Pairing of 24 active neutrons in the orbits above ⁴⁰Ca: quasi-spin bounds

Above a frozen core, the model keeps five levels (f7/2, p3/2, p1/2, f5/2, g9/2) at ε = 0, 2.1, 4, 6.5, 8.5 MeV, with room for Ω = 4, 2, 1, 3, 5 time-reversed pairs. All 24 neutrons are paired (seniority 0). With p_j pairs in level j, and S₊ = Σ S_j₊ creating a pair in any state,
H = 4.2 p₂ + 8 p₃ + 13 p₄ + 17 p₅ − G S₊S₋, G = 0.6 MeV.
Bound the lowest energy E in this sector.

Bounds are rounded outwards (lower ones down, upper ones up), and the terms that go into them to the safe side. Gaps come from the printed numbers, unless stated otherwise.

The levels are quasi-spins 2, 1, 1/2, 3/2, 5/2, with S_j₊S_j₋ = p_j(Ω_j − p_j + 1). The Fermi sea p = (4, 2, 1, 3, 2) gives E ≤ 89.4 − 0.6·(4·1 + 2·1 + 1·1 + 3·1 + 2·4) = 78.6. The total quasi-spin is ≤ 15/2, so its Casimir gives S₊S₋ ≤ 12·4 = 48 and E ≥ 89.4 − 0.6·48 = 60.6. The state φ that attains 48 fills each level to 4/5, and has energy (4/5)·140.4 − 28.8 ≤ 83.52.

Schur complement. The state φ draws 12 of 15 places without replacement, so its energy variance is (12·3/14)·[2051.28/15 − (140.4/15)²] ≤ 126.367. Orthogonal to φ the quasi-spin is ≤ 13/2, so S₊S₋ ≤ 11·3 and H ≥ 89.4 − 0.6·33 = 69.6. The lower root of (83.52 − E)(69.6 − E) = 126.367 gives E ≥ 63.33.

Two-level pieces. Write H as a sum of four pieces, each with one step of the spectrum and a share of G, so that E is at least the sum of their minima. With q pairs above level k, a piece is tridiagonal in q, for two quasi-spins that Perron–Frobenius makes maximal.
k | piece | quasi-spins | q | lowest ≥
1 | 4.2 q − 0.03 S₊S₋ | 2, 11/2 | 8 to 11 | 32.497
2 | 3.8 q − 0.12 S₊S₋ | 3, 9/2 | 6 to 9 | 18.730
3 | 5 q − 0.204 S₊S₋ | 7/2, 4 | 5 to 8 | 18.400
4 | 4 q − 0.246 S₊S₋ | 5, 5/2 | 2 to 5 | 1.402
Piece 1 has diagonal (32.52, 36.81, 41.22, 45.75) and off-diagonal −0.03·(√108, √120, √66). Shifted by −32.497, its pivots are 0.0230, 0.0869, 7.48, 13 > 0.
Piece 2 has diagonal (19.2, 22.88, 27.04, 31.68) and off-diagonal −0.12·(√126, √160, √108). Shifted by −18.730, its pivots are 0.470, 0.290, 0.353, 8.6 > 0.
Piece 3 has diagonal (19.492, 23.88, 29.084, 35.104) and off-diagonal −0.204·(√126, √168, √120). Shifted by −18.400, its pivots are 1.09, 0.678, 0.374, 3.4 > 0.
Summing all four, E ≥ 71.02.

Cauchy–Schwarz. Here the hole ordering S₊S₋ = S₋S₊ + 9 does better. With weights w = 0.12, 0.076, 0.05, 0.257, 0.497 of sum 1, S₋S₊ ≤ Σ S_j₋S_j₊/w_j, so H ≥ Σ f_j(p_j) − 5.4 with convex f_j:
f₁ = −(0.6/0.12)(p + 1)(4 − p), increments −10.00, 0, 10.00, 20.00
f₂ = 4.2 p − (0.6/0.076)(p + 1)(2 − p), increments 4.20, 19.99
f₃ = 8 p − (0.6/0.05)(p + 1)(1 − p), increments 20.00
f₄ = 13 p − (0.6/0.257)(p + 1)(3 − p), increments 10.67, 15.33, 20.00
f₅ = 17 p − (0.6/0.497)(p + 1)(5 − p), increments 13.38, 15.79, 18.21, 20.62, 23.04
The 12 smallest increments end at 20.00 (next: 20.00) and give p = (4, 2, 1, 2, 3), so E ≥ 0 + 8.4 + 8 + 18.996 + 41.342 − 5.4 ≥ 71.33.

Barta. No off-diagonal element of H is positive, so E is at least the least local energy Hψ/ψ of any ψ > 0. With the amplitude Π x_j^p_j on each placement of the 12 pairs, Hψ/ψ = Σ 2ε_j p_j − G[12 + (Σ p_j/x_j)(Σ (Ω_j − p_j) x_j)]. For x = 1, 0.806, 0.649, 0.412, 0.232, the five lowest of the 29 fillings p and the highest are
(4, 2, 1, 3, 2): 89.4 − 0.6·(12 + 23.925·0.696) ≥ 72.20
(2, 2, 0, 3, 5): 132.4 − 0.6·(12 + 33.315·2.649) ≥ 72.24
(4, 0, 0, 3, 5): 124 − 0.6·(12 + 32.834·2.261) ≥ 72.25
(1, 2, 1, 3, 5): 140.4 − 0.6·(12 + 33.8555·3) ≥ 72.26
(4, 2, 1, 0, 5): 101.4 − 0.6·(12 + 29.574·1.236) ≥ 72.26
(2, 2, 1, 3, 4): 123.4 − 0.6·(12 + 30.546·2.232) ≥ 75.29
So E ≥ 72.20.

The projected BCS state (S₁₊ + 0.79 S₂₊ + 0.6 S₃₊ + 0.37 S₄₊ + 0.2 S₅₊)¹²|0⟩/12! has a squared norm of about 1.51×10⁻⁵, the t¹² coefficient of (1 + t)⁴ (1 + 0.6241 t)² (1 + 0.36 t) (1 + 0.1369 t)³ (1 + 0.04 t)⁵. It has ⟨p⟩ ≈ 3.90, 1.92, 0.931, 2.49, 2.76 and, from unrounded values, Σ 2ε_j⟨p_j⟩ ≤ 94.83677 and ⟨S₊S₋⟩ ≥ 36.54464, so E ≤ 94.83677 − 0.6·36.54464 ≤ 72.9100. Barta's least and greatest local energies Hψ/ψ for a converged ψ > 0 (29 components, 20 ms) give 72.9021 ≤ E ≤ 72.9022, with ⟨p⟩ ≈ 3.90, 1.92, 0.932, 2.48, 2.76. That upper bound is a gain of 5.6978 MeV on the sea, of which this projected state misses 0.14%.

The column G = 0.6 gives the gap from each lower bound above to 72.9022, as a share of that gain. The other two use their own gains, and retuned, unrounded bounds.
method | G = 0.15 | G = 0.6 | G = 2.4 | time
Casimir | 1417% | 216% | 37% | <1 ms
Schur | 2323% | 168% | 5.9% | <1 ms
two-level pieces | 136% | 33% | 2.0% | 60 ms
Cauchy–Schwarz | 1.2% | 28% | 24% | 60 ms
Barta | 47% | 12% | 0.89% | 20 ms